Delsarte–Yudin bounds for 59 axes on ℝP² with the softened repulsion 1/(r² + 0.12)²

N = 59 undirected axes in ℝ³ act as classical particles. Two at an angle θ have the distance r = sin θ. The energy E sums 1/(r² + 0.12)² over all 1711 pairs, and E₀ is its minimum.

Bounds are rounded outwards (lower ones down, upper ones up). Gaps come from the printed bounds.

With t = cos²θ, a pair has f(t) = 1/(1.12 − t)². The zonal polynomials of ℝP² are P₁ = (3t − 1)/2, P₂ = (35t² − 30t + 3)/8, P₃ = (231t³ − 315t² + 105t − 5)/16, P₄ = (6435t⁴ − 12012t³ + 6930t² − 1260t + 35)/128, P₅ = (46189t⁵ − 109395t⁴ + 90090t³ − 30030t² + 3465t − 63)/256, … By the addition theorem, each structure factor S_k = 1 + (2/59) Σ_pairs P_k(t) is a sum of squares. For h = Σ c_k P_k,
E = 1740.5 c₀ − 29.5 h(1) + Σ_pairs (f − h) + 29.5 Σ_(k≥1) c_k S_k,
so E₀ ≥ 1740.5 c₀ − 29.5 h(1) if h ≤ f and c₁, c₂, … ≥ 0.

Where should h touch f? The uniform moments are ⟨t^j⟩ = 1/3, 1/5, 1/7, 1/9, 1/11, 1/13, 1/15, 1/17, 1/19, … If S₁ to S_m vanished, a particle's 58 partners would have Σ t^j = 59⟨t^j⟩ − 1 = 56/3, 54/5, 52/7, 50/9, 48/11, 46/13, 44/15, 42/17, 40/19, … up to j = m. Rule m, the Gauss or Radau quadrature for these sums, puts w partners at each root t of a polynomial. As f's derivatives are nonnegative, its Hermite interpolant there is an h ≤ f. Each has c_k ≥ 0, and proves E₀ ≥ 29.5 Σ w f. The last column is the rule's own 1 + Σ w P_(m+1)(t), which no real configuration can make negative. All entries are calculated from the unrounded t and w.
m | polynomial | t (w) | f(t) | lower bound | S_(m+1)
1 | 87t − 28 | 0.322 (58) | 1.570 | 2685 | −21
2 | t(140t − 81) | 0 (25.74), 0.579 (32.26) | 0.7972, 3.411 | 3852 | −17
3 | 1855t² − 1530t + 147 | 0.111 (37.71), 0.714 (20.29) | 0.9823, 6.060 | 4719 | −14
4 | t(3087t² − 3290t + 675) | 0 (16.41), 0.277 (27.64), 0.788 (13.95) | 0.7972, 1.408, 9.096 | 5278 | −12
5 | 5082t³ − 6615t² + 2100t − 95 | 0.054 (26.9), 0.416 (20.8), 0.832 (10.3) | 0.8801, 2.015, 12.06 | 5597 | −10
6 | t(8151t³ − 12474t² + 5355t − 560) | 0 (11.94), 0.155 (21.85), 0.518 (16.12), 0.858 (8.09) | 0.7972, 1.073, 2.757, 14.56 | 5760 | −8.1
7 | 199485t⁴ − 348348t³ + 187110t² − 31500t + 805 | 0.031 (20.51), 0.254 (17.82), 0.588 (12.88), 0.873 (6.79) | 0.8431, 1.334, 3.537, 16.36 | 5831.2 | −5.7
8 | t(279565t⁴ − 540540t³ + 342342t² − 78540t + 4725) | 0 (9.09), 0.092 (17.28), 0.332 (14.69), 0.630 (10.8), 0.880 (6.14) | 0.7972, 0.9460, 1.611, 4.164, 17.31 | 5855.1 | −2.1
9 | 323323t⁵ − 656370t⁴ + 450450t³ − 120120t² + 10395t − 126 | 0.014 (14.24), 0.133 (14.47), 0.361 (13.14), 0.641 (10.15), 0.881 (6.01) | 0.8181, 1.026, 1.737, 4.352, 17.50 | 5858.46 | 5.7
At m = 10, the rule has a root outside (0, 1). Rule 9 has S₁₁ = 7.5, S₁₂ = −7.4, S₁₃ = 3.0, S₁₄ = −0.90, S₁₅ = 1.1.

For an explicit h of degree 4, round the nodes to 0, 0.3, 0.3, 0.8, 0.8 (doubled where h is tangent). Calculated unrounded and shown to 4 decimals, f's divided differences are
order 0: 0.7972, 1.4872, 1.4872, 9.7656, 9.7656
order 1: 2.3001, 3.6273, 16.5568, 61.0352
order 2: 4.4243, 25.859, 88.9567
order 3: 26.7934, 126.1954
order 4: 124.2525
h = 0.7972 + 2.3001t + 4.4243t(t − 0.3) + 26.7934t(t − 0.3)² + 124.2525t(t − 0.3)²(t − 0.8)
= 0.7972 − 5.562t + 59.1722t² − 147.1601t³ + 124.2525t⁴
= 3.5606 + 10.2315 P₁ + 9.3641 P₂ + 5.8721 P₃ + 2.4715 P₄.
Here f − h = t(t − 0.3)²(t − 0.8)² f⁽⁵⁾(ξ)/120 ≥ 0, h(1) = 31.5 and E₀ ≥ 5267.

Rule 9 violates S₁₂ ≥ 0. Linear programs go further, with h ≤ f proved in interval arithmetic.
degree | k > 9 held at S_k ≈ 0 | nearest shells t (w) with w ≥ 0.01, uncertified | lower bound | next S_k ≤ −0.002 (k ≤ 28) | seconds
12 | 12 | 0.375 (11.97), 0.643 (9.95), 0.881 (5.98) | 5858.85 | S₁₃ = −6.0 | 0.05
13 | 12, 13 | 0.418 (7.63), 0.648 (9.51), 0.881 (5.95) | 5859.32 | S₁₄ = −4.8 | 0.05
14 | 12, 13, 14 | 0.501 (4.29), 0.656 (8.51), 0.882 (5.91) | 5859.76 | S₁₅ = −3.6 | 0.05
15 | 12, 13, 14, 15 | 0.562 (4.9), 0.668 (6.69), 0.882 (5.88) | 5860.07 | S₁₆ = −2.1 | 0.05
28 | 12, 13, 14, 15, 16, 19, 22, 23, 24, 25 | 0.589 (6.04), 0.68 (5.07), 0.882 (5.86) | 5860.21 | – | 0.1

The best of 1000 numerical descents has, numerically, the point group D4h and 12 kinds of site, with t from 0 to 0.900. Its verified energy gives 5860.21 ≤ E₀ ≤ 5866.20. Random positions average 7652, so the correlation energy (the amount that the upper bound saves) is 1786. Relative to the correlation energy, the gap is 178% at degree 1, 113% at 2, 64% at 3, 33% at 4, 15% at 5, 5.9% at 6, 2.0% at 7, 0.62% at 8, 0.43% at 9, 0.41% at 12, 0.39% at 13, 0.36% at 14, 0.34% at 15 and 0.34% at 28.

Of the remaining gap of 5.99, Σ (f − h) supplies 27.7% (all shares are uncertified, and from unrounded values). Here the trial's pairs are assigned to the relaxed optimum's nearest shell in t, for the first 7 of 10:
r | partners, relaxed | partners, trial | share of gap
0.343 | 5.86 | 6.17 | 26.9%
0.566 | 5.07 | 4.88 | 0.3%
0.641 | 6.04 | 6.1 | 0.4%
0.795 | 8.91 | 8.07 | 0.1%
0.854 | 5.19 | 4.34 | under 0.1%
0.882 | 1.30 | 3.39 | under 0.1%
0.942 | 9.30 | 7.59 | under 0.1%
The S_k supply 72.3%, with 11.1% from those that the next table leaves out. Forbidding P_k at degree 28 adds the last column to the relative gap. A 0 means zero within the solvers' tolerance.
k | c_k | relaxed S_k | trial S_k | share of gap | loss
1 | 13.0 | 0 | 1.0×10⁻⁹ | under 0.1% | 239%
2 | 13.4 | 0 | 0.00024 | 1.6% | 160%
6 | 2.24 | 0 | 0.0066 | 7.3% | 12%
7 | 1.02 | 0 | 0.0025 | 1.2% | 4.5%
8 | 0.371 | 0 | 0.14 | 25.1% | 1.4%
9 | 0.0847 | 0 | 0.56 | 23.3% | 0.074%
10 | 0 | 7.7 | 6.5 | 0% | 0
11 | 0 | 0.91 | 0.82 | 0% | 0
12 | 0.0172 | 0 | 0.31 | 2.7% | 0.052%

No slack term can exceed the gap, so a ground state has every r ≥ 0.13 (by interval bounds on the last f − h; the trial's least is 0.316) and S₁ ≤ 5.99/(29.5c₁) ≤ 0.016.